A two-dimensional exciton with Rashba coupling in both bands

In effective atomic units, H = ½p² + 1.5(σ_xp_y − σ_yp_x) + 0.75(τ_xp_y − τ_yp_x) − 1/r describes the relative motion at zero total momentum, with Pauli matrices σ and τ for the two carriers and no exchange. Enclose E, the lowest level with J_z = L_z + (σ_z + τ_z)/2 = 2, in the 2D continuum.

Bounds are rounded outwards (lower ones down, upper ones up), and each ε up to which W ≥ 0 is proved is rounded down. Gaps and percentages come from the printed numbers.

Without the attraction, H₀ has the lowest band ½p² − √((2.25p_y)² + (2.25p_x)²). Its minimum is at |p| = 2.25, where the energy is E₀ = −2.25²/2 = −81/32.

Absorbing the coupling into a matrix gauge field costs at most (5.0625 + 5.0625)/2, so the diamagnetic inequality gives E ≥ −2 − 5.0625 = −7.0625. Giving 0.11p² to the attraction puts its lowest level in this sector, n = 3/2, at −(2/9)/0.22. Then the band of H₀ − 0.11p² starts at −2.25²/1.56 = −675/208. Together, E ≥ −4.2553. From above, the trial function r e^(−λr) with n, m, spin = 3/2, 1, ↑↑ has ⟨H⟩ = 0.5λ² − (2/3)λ, and λ = 0.67 gives E ≤ −0.2222.

To prove E ≥ ε, show that H − ε has no negative eigenvalue. For a share t of the kinetic energy, write H − ε = [t(p² + λ²)/2 − 1/r] + W. The bracket is diagonal in the Sturmians, which are Coulomb functions with the common exponent λ and ⟨1/r⟩ = 1. Its entries are tλn − 1, with n = radial nodes + |m| + ½, so only the first few are negative. If W ≥ 0, then W ≥ WP(PWP)⁻¹PW for any projector P (Aronszajn), and with P on a few Sturmians that leaves a finite matrix. For one function φ, with w = ⟨s, Wφ⟩ on each Sturmian s, the determinant changes sign, so that one negative eigenvalue is lifted, if ⟨φ, Wφ⟩ + Σw²/(tλn − 1) < 0. Sturmians left out of a table have w = 0.

Take t = 0.2, λ = 2.5 and ε = −3.79. Then the band of H₀ − 0.1p² starts at −2.25²/1.6 = −405/128. That is at least ε + tλ²/2 = −3.165, so W ≥ 0. For the single Sturmian φ with n, m, spin = 3/2, 1, ↑↑,
  Wφ = [3/r + 0.665 + 1.5(σ_xp_y − σ_yp_x) + 0.75(τ_xp_y − τ_yp_x)]φ.
The table has each operator's element between s and φ at λ = 1. By scaling, w is their sum with the weights 0.665/2.5 = 0.266, 1.5 and 0.75, plus 3 for s = φ.
s (n, m, spin) | overlap | σ_xp_y − σ_yp_x | τ_xp_y − τ_yp_x | w | tλn − 1 | w²/(tλn − 1)
3/2, 1, ↑↑ | 3/2 | 0 | 0 | 3.399 | −0.25 | −46.21
5/2, 1, ↑↑ | −√3/2 | 0 | 0 | −0.2304 | 0.25 | 0.2123
5/2, 2, ↑↓ | 0 | 0 | √3 | 1.299 | 0.25 | 6.750
5/2, 2, ↓↑ | 0 | √3 | 0 | 2.598 | 0.25 | 27.00
The last column and ⟨φ, Wφ⟩ = 3.399 add up to −8.8 < 0. That lifts the bracket's only negative entry, so E ≥ −3.79.

Now P takes all Sturmians with n ≤ N. The upper bound is Rayleigh–Ritz's in the same shells, with its own λ, and both are checked in interval arithmetic.
N | functions | λ | t | lower | upper | gap/binding | seconds, given λ
3/2 | 1 | 2.7 | 0.18 | −3.79 | −0.2 | 4.3 | 0.007
5/2 | 4 | 2.7 | 0.154 | −3.56 | −2.0 | 1.9 | 0.009
7/2 | 8 | 2.7 | 0.14 | −3.462 | −3.18 | 0.34 | 0.008
11/2 | 16 | 2.7 | 0.13 | −3.390 | −3.341 | 0.058 | 0.008
15/2 | 24 | 2.7 | 0.128 | −3.3733 | −3.3655 | 0.0093 | 0.01
21/2 | 36 | 2.7 | 0.128 | −3.37024 | −3.36977 | 5.6e-4 | 0.01
29/2 | 52 | 2.7 | 0.128 | −3.3700621 | −3.3700532 | 1.1e-5 | 0.01
41/2 | 76 | 2.7 | 0.12 | −3.370058706 | −3.370058679 | 3.2e-8 | 0.01
The binding energy obeys 0.838808679 ≤ E₀ − E ≤ 0.838808706, and relative gaps use its lower end. The earlier lower bounds fall short of the best upper one by 440% (diamagnetic inequality), 106% (shared kinetic energy) and 50% (one-function projection).

Perturbation theory from −2/9 adds −5.625 (|m| = 2) at second order. Its total, −5.85, is below the best lower bound by 296% of the binding energy.

At N = 29/2 and λ = 2.7, a small t leaves more Sturmians with tλn < 1, and a large t makes W ≥ 0 fail sooner:
t | 1/(tλ) | W ≥ 0 is proved up to ε = | lower
0.01 | 37.0 | −2.5933 | none found
0.03 | 12.3 | −2.7189 | −3.37035
0.07 | 5.29 | −2.9770 | −3.370083
0.128 | 2.89 | −3.3694 | −3.3700621
0.25 | 1.48 | −4.2863 | −4.287

The best Ritz function's moments (uncertified), with the first trial's in brackets, are ⟨1/r⟩ ≈ 1.06 (0.447), ⟨r⟩ ≈ 1.16 (2.99), ⟨σ_xp_y − σ_yp_x⟩ ≈ −2.53 (0), ⟨τ_xp_y − τ_yp_x⟩ ≈ −2.52 (0), ⟨σ_z⟩ ≈ 0.0529 (1.00) and ⟨σ·τ⟩ ≈ 0.999 (1.00). The weights of abs(m) = 1, 2 and 3 are 0.2934, 0.4910 and 0.2156.

Varying a factor on the coupling:
factor | E₀ | binding at least | at most
0.3 | −0.2278 | 0.37664 | 0.37665
0.7 | −1.240 | 0.64888 | 0.64893
1 | −81/32 | 0.83880 | 0.83881
1.4 | −4.96125 | 1.07443 | 1.07444

The sector's lowest level of H + g(σ_xp_y − σ_yp_x) is concave in g, and its slope is the mean ⟨σ_xp_y − σ_yp_x⟩. So the chords between lower bounds at ±g and E ≤ −3.370058679 enclose that mean.
g | lower at g | lower at −g | mean ≥ | ≤
0.4 | −4.458462823 | −2.437637971 | −2.73 | −2.33
0.04 | −3.471876159 | −3.269800855 | −2.546 | −2.506
0.005 | −3.382700592 | −3.357441189 | −2.5284 | −2.5234